A lower bound from overlapping impurity models for a C₁₉H₁₃ cation with four hexagons in the Hubbard model

The neutral parent is C₁₉H₁₃, with the SMILES [CH]1C=Cc2cccc3cc(-c4ccccc4)cc1c23. Its 19 carbons, numbered in that order, have one π orbital each, and the 22 bonds are 1–2–…–16, 17–18–19, 1–18, 4–19, 8–19, 10–17 and 11–16. The Hamiltonian is H = −t Σ hᵢⱼ + U Σ nᵢ↑nᵢ↓, where hᵢⱼ = Σσ (c†ᵢσ cⱼσ + h.c.) hops along a bond. Here t = 1 and U = 1, so energies are in units of t.

We bound E₀, the lowest energy of this finite lattice model with 18 π electrons, by writing H as small impurity models plus free electrons.

Bounds are rounded outwards (lower ones down, upper ones up). Gaps and their percentages come from the printed numbers.

The Hückel levels are ±2.488, ±2.160, ±1.732 (twice), ±1.281, ±1 (three times), ±0.712 and 0, so 18 free electrons close a shell below a gap of 0.712. The best determinant found gives −21.921 and a matrix-product state of bond dimension 320 gives E₀ ≤ −22.210. The difference, 0.289, serves as the correlation energy.

Let P be the spin-summed density matrix of free electrons at a temperature τ. For τ = 0.1, the best of seven tried for single atoms, the chemical potential is −0.35 and the occupations, each rounded from its full value, are over 1.99 (×8), 1.95, 0.06 and under 0.01 (×9). In P, atom i is tied to just one other orbital, its bath fᵢ ∝ Σ Pᵢⱼcⱼ over j ≠ i. Since n↑n↓ = 0.5(n − 1)² + 0.5(n − 1), we take from H, for each atom, the two-orbital piece 0.5(nᵢ − 1)² − vΣσ(c†ᵢσfᵢσ + h.c.) + a(nᵢ − 1) + b(Σσ f†ᵢσfᵢσ − 1), with fᵢ normalized. What remains has no interaction, and the lowest energies of all the parts add up to a lower bound, although the fᵢ overlap. A piece's lowest energy is taken over all electron numbers. Below, fᵢ is row i of 100P, rounded and without its smallest entries, for the first of the equivalent atoms; v, a and b are tuned; and the slack is the piece's mean in the symmetry-averaged trial state less its bound.

atoms | fᵢ ∝ | v | a | b | energy ≥ | slack
1, 7 | 67c₂ + 55c₁₈ − 23c₄ + 16c₃ − 16c₅ + 16c₇ + 16c₁₇ − 15c₉ − 11c₁₀ + 9c₆ + 4c₁₂ + 4c₁₆ − 3c₈ − 3c₁₄ | 0.32 | −0.15 | −0.32 | −0.4483 | 0.023
2, 6 | 67c₁ + 67c₃ − 23c₁₉ − 12c₅ − 12c₁₇ + 9c₇ + 9c₉ | 0.62 | 0.47 | 0.41 | −1.0160 | 0.008
3, 5 | 67c₂ + 55c₄ − 23c₁₈ + 16c₁ + 16c₅ − 16c₇ − 16c₁₇ + 15c₉ − 12c₆ + 8c₁₀ − 3c₁₂ + 3c₁₄ − 3c₁₆ | 0.34 | −0.16 | −0.33 | −0.4843 | 0.021
4 | 55c₃ + 55c₅ + 53c₁₉ − 23c₁ − 23c₇ − 3c₉ − 3c₁₇ | 0.58 | 0.59 | 0.54 | −0.9374 | 0.012
8, 18 | 56c₉ + 55c₇ + 52c₁₉ − 23c₅ − 23c₁₇ − 4c₁₁ − 3c₁ | 0.55 | 0.57 | 0.5 | −0.8795 | 0.014
9, 17 | 62c₁₀ + 56c₈ − 23c₁₈ − 16c₅ + 16c₇ − 15c₁ + 15c₃ + 15c₁₇ − 14c₁₂ − 14c₁₆ − 12c₆ + 11c₁₄ + 9c₂ − 3c₄ | 0.26 | −0.08 | −0.22 | −0.3338 | 0.030
10 | 62c₉ + 62c₁₇ + 37c₁₁ − 21c₁₉ − 11c₁ − 11c₇ + 8c₃ + 8c₅ − 4c₁₃ − 4c₁₅ | 0.38 | 0.39 | 0.34 | −0.5567 | 0.027
11 | 61c₁₂ + 61c₁₆ + 37c₁₀ − 30c₁₄ − 4c₈ − 4c₁₈ | 0.32 | 0.07 | 0.07 | −0.4371 | 0.027
12, 16 | 68c₁₃ + 61c₁₁ − 32c₁₅ − 14c₉ − 14c₁₇ + 7c₁₉ + 4c₁ + 4c₇ − 3c₃ − 3c₅ | 0.36 | 0.33 | 0.32 | −0.5123 | 0.018
13, 15 | 68c₁₂ + 66c₁₄ − 32c₁₆ − 4c₁₀ | 0.6 | −0.1 | −0.11 | −0.9758 | 0.009
14 | 66c₁₃ + 66c₁₅ − 30c₁₁ + 11c₉ + 11c₁₇ − 6c₁₉ − 3c₁ + 3c₃ + 3c₅ − 3c₇ | 0.29 | 0.26 | 0.24 | −0.3818 | 0.026
19 | 53c₄ + 52c₈ + 52c₁₈ − 23c₂ − 23c₆ − 21c₁₀ + 7c₁₂ + 7c₁₆ − 6c₁₄ | 0.35 | −0.18 | −0.26 | −0.4955 | 0.026

The 19 pieces add up to at least −12.1085. H's one-body matrix less theirs has eigenvalues e = −1.9304, −1.6254, −1.0475, −1.0073, −0.6609, −0.2605, −0.2593, −0.2305, −0.1843, −0.1812, −0.1809, −0.1802, −0.1755, −0.1742, 0.1767, 0.5723, 0.6552, 1.0194 and 1.3545, and the remainder is Σ e(n − 1) over those orbitals, plus (U/2)(18 − 19) = −0.5. With 18 electrons Σ e(n − 1) is at least −10.093, so E₀ ≥ −0.5 − 10.093 − 12.1085 = −22.7015. The 19 pieces' slacks add up to 0.364, which is 74% of the 0.4915 between this and the upper bound. The pieces take so much hopping that the gap at the Fermi level shrinks from 0.712 to almost nothing in the remainder.

With P unrounded, τ sets how far the baths reach. A piece can also be a bond with its baths (orthogonalized to it and each other), any one-body terms and tuned shares of U. Each bound is found and verified in about 0.3 s for atoms and 1.3 s for bonds, and gaps are shares of the correlation energy.

τ | neighbours' share of Σ Pᵢⱼ², i ≠ j | E₀ ≥ from 19 atoms | gap | E₀ ≥ from 22 bonds | gap
0.1 | 85% | −22.663 | 157% | −22.388 | 62%
0.2 | 88% | −22.688 | 165% | −22.413 | 70%
0.3 | 91% | −22.680 | 163% | −22.431 | 76%
0.5 | 95% | −22.804 | 206% | −22.485 | 95%
0.7 | 97% | −23.013 | 278% | −22.543 | 115%
1 | 99% | −23.242 | 357% | −22.617 | 141%
2 | 99.9% | −23.505 | 448% | −22.713 | 174%

Without baths, the bounds and gaps are −26.209 (1384%) for atoms, −25.209 (1038%) for bonds, −23.866 (573%) for triples and −23.030 (284%) for connected sets of four. At best, −22.388 ≤ E₀ ≤ −22.210. At other U, the best of those temperatures give:

U | best determinant | E₀ ≤ | τ | E₀ ≥ from atoms | gap | τ | E₀ ≥ from bonds | gap
0.5 | −24.063 | −24.134 | 0.1 | −24.256 | 172% | 0.1 | −24.183 | 69%
2 | −17.641 | −18.806 | 0.5 | −20.195 | 119% | 0.5 | −19.466 | 57%
4 | −11.019 | −13.752 | 1 | −16.843 | 113% | 1 | −15.096 | 49%
8 | −6.428 | −8.825 | 2 | −13.223 | 183% | 2 | −11.020 | 92%